Building the Kantorovich potential of three electrons on 13 sites of a diamond lattice

A finite lattice model has three electrons, at most one per site. With coordinates in units of 1/√3, the sites are A (3,2,0), B (1,4,0), C (4,1,1), D (2,3,1), E (4,5,1), F (3,0,2), G (1,2,2), H (3,4,2), J (2,1,3), K (0,3,3), L (4,3,3), M (3,2,4), P (2,3,5). The Coulomb pair energy 120/r is rounded to w = 120, 73, 63, 52, 48, 42, 40 at squared distances r² = 1, 8/3, 11/3, 16/3, 19/3, 8, 9. The mean occupations are ρ = A 0.2, B 0.4, C 0.2, D 0.2, E 0.4, F 0.2, G 0.2, H 0.2, J 0.2, K 0.2, L 0.2, M 0.2, P 0.2. A plan is a mixture of configurations (lists of occupied sites) with these means, and V is the least mean repulsion of any plan. No quantum state with these occupations has less.

The pair energies are
   B   C   D  E   F   G   H   J   K   L   M   P
A 73 120 120 63  73  73  73  63  48  63  52  40
B     48 120 63  42  73  73  48  63  48  42  40
C         73 52 120  63  63  73  42  73  63  42
D            73  63 120 120  73  73  73  63  52
E                40  48 120  42  42  73  48  42
F                    73  52 120  48  63  73  48
G                        73 120 120  63  73  63
H                            63  63 120  73  63
J                                73  73 120  73
K                                    52  63  73
L                                       120  73
M                                           120

Given any potential u on the sites, call a configuration's repulsion minus its sum of u its net energy. If c is the lowest of the 286 net energies, averaging gives V ≥ c + Σ u_i ρ_i. Start from the potential of ρ less the one unit of charge nearest the site (its own first), rounded: u = A 122, B 106, C 109, D 147, E 101, F 102, G 130, H 134, J 120, K 105, L 126, M 113, P 94. The lowest is AKL, with c = 163 − 122 − 105 − 126 = −190, so V ≥ −190 + 343.2 = 153.2.

If every lowest configuration has at most k electrons in a set S, but ρ(S) > k, raising u on S by δ gains δ(ρ(S) − k), until a fuller configuration ties. Each step scans many sets for an S with a large gain. It lists the configurations that are lowest, then one that ties with them soonest and its present net energy.
1. S = BEGHMP has ρ = 1.6 but gets none from AKL. EGM has 3 there, at 169 − 101 − 130 − 113 = −175, so δ = 15/3 = 5. Now u = (122, 111, 109, 147, 106, 102, 135, 139, 120, 105, 126, 118, 99), c = −190, V ≥ 161.2.
2. S = DFHJ has ρ = 0.8 but gets none from AKL, EGM. BHJ has 2 there, at 184 − 111 − 139 − 120 = −186, so δ = 4/2 = 2. Now u = (122, 111, 109, 149, 106, 104, 135, 141, 122, 105, 126, 118, 99), c = −190, V ≥ 162.8.
3. S = ABCEF has ρ = 1.4 but gets 1 from AKL, BHJ, BJL, CDP, EGM. BCP has 2 there, at 130 − 111 − 109 − 99 = −189, so δ = 1. Now u = (123, 112, 110, 149, 107, 105, 135, 141, 122, 105, 126, 118, 99), c = −191, V ≥ 163.2.
4. S = ABDE has ρ = 1.2 but gets 1 from AKL, BCP, BFH, BHJ, BJL, CDP, EGM. DEJ has 2 there, at 188 − 149 − 107 − 122 = −190, so δ = 1. Now u = (124, 113, 110, 150, 108, 105, 135, 141, 122, 105, 126, 118, 99), c = −192, V ≥ 163.4.

The lowest configurations can now be mixed into ρ, and such a plan attains the bound:
probability | configuration | repulsion | sum of u
0.2 | AKL | 48 + 63 + 52 = 163 | 355
0.2 | BCP | 48 + 40 + 42 = 130 | 322
0.2 | BFH | 42 + 73 + 52 = 167 | 359
0.2 | DEJ | 73 + 73 + 42 = 188 | 380
0.2 | EGM | 48 + 48 + 73 = 169 | 361
Hence V = 0.2·163 + 0.2·130 + 0.2·167 + 0.2·188 + 0.2·169 = 163.4, which is 119.12 below the mean field, Σ_{i<j} w_ij ρ_i ρ_j = 282.52. Relative to that 119.12, the gap was 8.6% initially, 1.8% after step 1, 0.50% after step 2 and 0.17% after step 3.

An error in the potential leaves the bound valid, at this price:
change | a lowest configuration | change in c | change in Σ u_i ρ_i | loss
u_B + 5 | BCP | −5 | 2 | 3
u_B − 5 | AKL | 0 | −2 | 2
u_C + 5 | BCP | −5 | 1 | 4
u_C − 5 | AKL | 0 | −1 | 1
u_G + 5 | EGM | −5 | 1 | 4
u_G − 5 | AKL | 0 | −1 | 1
u_K + 5 | AKL | −5 | 1 | 4
u_K − 5 | BCP | 0 | −1 | 1